Ground state of 5 logarithmic charges on the half-line x > −1 beside 2 fixed charges

5 classical unit charges move on the half-line x > −1, with the pair energy −ln|x − x′|. Each also has the energy U(x) = x − 2 ln|x + 1| − 2 ln|x|, from a uniform field, a charge 2 fixed at −1 and a charge 2 fixed at 0. Find the lowest energy E₀, and how many charges lie on each side of 0.

Bounds, including the cost of any other n, are rounded outwards (lower ones down, upper ones up). Gaps come from the printed bounds.

With the order fixed, and the number n of charges left of 0, every term is convex, so the energy lies above its tangent plane and a stationary point is that sector's minimum. Following Stieltjes, let y = Π(x − x_i). The force on x_i from the other mobile charges is y″/(2y′), and must equal U′ = 1 − 2/(x + 1) − 2/x. So (x² + x)y″ + (−2x² + 6x + 4)y′ vanishes at all 5 zeros of y, and is a multiple of y. The leading power fixes the factor as −10x + λ, with λ still free.

Moving −10xy to the left leaves a tridiagonal eigenvalue problem for λ:
1 ↦ 10x
x ↦ 8x² + 6x + 4
x² ↦ 6x³ + 14x² + 10x
x³ ↦ 4x⁴ + 24x³ + 18x²
x⁴ ↦ 2x⁵ + 36x⁴ + 28x³
x⁵ ↦ 50x⁵ + 40x⁴
The leading minors of λ minus this matrix, by the three-term recursion, are
λ
λ² − 6λ − 40
λ³ − 20λ² − 36λ + 560
λ⁴ − 44λ³ + 336λ² + 2072λ − 9120
λ⁵ − 80λ⁴ + 1808λ³ − 7784λ² − 79680λ + 265600
λ⁶ − 130λ⁵ + 5728λ⁴ − 94664λ³ + 282640λ² + 4083840λ − 12550400

The last has 6 real roots. Each gives a y with a different n, as isolating its zeros in interval arithmetic shows, so every sector is covered. Σx and E use the unrounded zeros.
λ | Σx | zeros | n | E, at least
−5.862 | 27.931 | 1.432, 2.94, 4.901, 7.494, 11.164 | 0 | −18.438445
2.968 | 23.516 | −0.606, 2.284, 4.304, 6.924, 10.609 | 1 | −17.0978
13.189 | 18.405 | −0.727, −0.404, 3.461, 6.174, 9.902 | 2 | −12.2734
25.237 | 12.381 | −0.797, −0.553, −0.281, 5.072, 8.94 | 3 | −3.7125
39.239 | 5.38 | −0.842, −0.65, −0.426, −0.205, 7.504 | 4 | 8.9700
55.229 | −2.615 | −0.874, −0.718, −0.531, −0.335, −0.156 | 5 | 26.2517
Each sector attains its E, so −18.438445 ≤ E₀ ≤ −18.438444, with n = 0. Any other n costs at least 1.3 more. For n = 0, y ≈ x⁵ − 27.93x⁴ + 282.3x³ − 1275x² + 2530x − 1726.

Cluster bounds, for comparison. Averaging over all subsets of m charges, E is 20/(m(m − 1)) times the mean energy of a subset in the weaker field tU, with t = (m − 1)/4. The same equation gives a subset's minimum. The last column is the gap per pair, relative to the unit coupling.
m | t | best positions | minimum | factor | lower bound | gap
2 | 1/4 | 2.128, 9.033 | −2.34317 | 10 | −23.432 | 50%
3 | 1/2 | 1.746, 4.894, 10.113 | −6.19822 | 10/3 | −20.661 | 22%
4 | 3/4 | 1.552, 3.586, 6.465, 10.739 | −11.57555 | 5/3 | −19.293 | 8.5%